Ground-state bootstrap of a Kerr oscillator with one-photon driving

A bosonic mode a has, with no cut-off on the number of quanta,
  H = a†²a² − 0.5(a† + a) − (a†²a + a†a²).
Bound its lowest eigenvalue E₀ on both sides.

Bounds, including derived ones, are rounded outwards (lower ones down, upper ones up). Widths and growth factors come from the printed numbers, and keep two significant digits.

Means are taken in a ground state, averaged over complex conjugation, so they are real. The equation of motion is
  [a, H] = 2a†a² − 2a†a − a² − 0.5
For y(m, n) = ⟨a†ᵐaⁿ⟩, stationarity is the recursion
  2(m − n) y(m + 1, n + 1) − (m − 2n) y(m + 1, n) − (2m − n) y(m, n + 1) + (m − n)(m + n − 1) y(m, n) + 0.5n(2n − 1) y(m, n − 1) − 0.5m(2m − 1) y(m − 1, n) = 0
Some of its first cases, as ⟨[O, H]⟩ = 0, are
  O = a: 2⟨a†a²⟩ − ⟨a²⟩ − 2⟨a†a⟩ − 0.5 = 0
  O = a²: 4⟨a†a³⟩ − 2⟨a³⟩ − 4⟨a†a²⟩ + 2⟨a²⟩ − 3⟨a⟩ = 0
  O = a†a²: 2⟨a†²a³⟩ − 3⟨a†²a²⟩ + 2⟨a†a²⟩ + 0.5⟨a²⟩ − 3⟨a†a⟩ = 0
  O = a³: 6⟨a†a⁴⟩ − 3⟨a⁴⟩ − 6⟨a†a³⟩ + 6⟨a³⟩ − 7.5⟨a²⟩ = 0
No operator lowers the ground energy, so ⟨O†[H, O]⟩ ≥ 0:
  O = a: −2⟨a†²a²⟩ + 3⟨a†a²⟩ + 0.5⟨a⟩ ≥ 0
  O = a†: 2⟨a†²a²⟩ − 3⟨a†a²⟩ + 4⟨a†a⟩ − 4.5⟨a⟩ ≥ 0
  O = a†a: ⟨a†a²⟩ + 0.5⟨a⟩ ≥ 0
  O = a²: −4⟨a†³a³⟩ + 6⟨a†²a³⟩ − 2⟨a†²a²⟩ + 3⟨a†a²⟩ ≥ 0
  O = a†²: 4⟨a†³a³⟩ − 6⟨a†²a³⟩ + 26⟨a†²a²⟩ − 31⟨a†a²⟩ + 32⟨a†a⟩ − 26⟨a⟩ + 4 ≥ 0

For a short certificate, H equals −3.585 + v†Gv, where the positive pivots of G's Gaussian elimination show that it is a sum of squares:
  v = (a², a†a, a, a†, 1), G = [0.1562, 0, −0.3798, 0, 0.25; 0, 0.8438, 0.2464, −0.8666, −1.372; −0.3798, 0.2464, 1.0083, −0.25, −1.035; 0, −0.8666, −0.25, 0.8919, 1.4016; 0.25, −1.372, −1.035, 1.4016, 2.6931], pivots ≈ 0.16, 0.84, 0.013, 0.0012, 0.0064
So E₀ ≥ −3.585.

By themselves, squares O†O with O above degree 2 add nothing, since their leading terms can't cancel. They count in the rows that impose both ⟨O†O⟩ ≥ 0 and ⟨O†[H, O]⟩ ≥ 0. The table has the least and greatest ⟨H⟩ that the constraints allow, for all O up to a degree, from exactly checked semidefinite duals. The width between them is relative to 0.336, the best upper bound's gain over the best coherent state, whose energy is about −3.238.

constraints | free moments | lower | upper | width | seconds
squares only | 8 | −3.57479 | none | — | 0.01
both, degree 2 | 7 | −3.57478 | −3.240 | 1.0 | 0.03
both, degree 3 | 10 | −3.5739090 | −3.5739042 | 1.4×10⁻⁵ | 0.05
both, degree 4 | 13 | −3.573907787 | −3.573907786 | 3.0×10⁻⁹ | 0.1

A trial state with 70 oscillator states gives E₀ ≤ −3.573907786. With constraints left out at degree 3, each bound's distance from the opposite end of the best interval, [−3.573907787, −3.573907786], grows by the factor in brackets:

restriction | lower | upper
O above degree 2 only annihilates | −3.57447 (×460) | −3.5710 (×810)
O above degree 2 has at most one creation operator | −3.57434 (×360) | −3.5715 (×670)
⟨O†[H, O]⟩ ≥ 0 only to degree 2, stationarity kept | −3.57409 (×150) | −3.5722 (×480)
⟨O†O⟩ only to degree 2 | −3.57450 (×490) | −3.541 (×9200)

With ⟨H⟩ at most the trial state's energy, the constraints bound other means, beside uncertified values.

mean of | certified at degree 3 | an optimum with squares only
a†a | [2.81984, 2.81986] | 2.82
a†²a² | [6.57178, 6.57181] | 6.57
a† + a | [3.26334, 3.26336] | 3.26
a†² + a² | [4.74865, 4.74867] | 4.74

The best coherent state, rounded to a = 1.6, gives E₀ ≤ −3.238. On the Fock states |1⟩, |2⟩, |3⟩, |4⟩, |5⟩,
  H = [0, −1.5√2, 0, 0, 0; −1.5√2, 2, −2.5√3, 0, 0; 0, −2.5√3, 6, −7, 0; 0, 0, −7, 12, −4.5√5; 0, 0, 0, −4.5√5, 20],
and the vector (0.65, 1, 0.9, 0.58, 0.25) gives E₀ ≤ −3.28. The ratio ⟨a†²a²⟩/⟨a†a⟩² is in [0.8264, 0.8265], so the number distribution is narrower than Poisson's. The variance of a + a† is in [0.7388, 0.7391], below the vacuum's 1.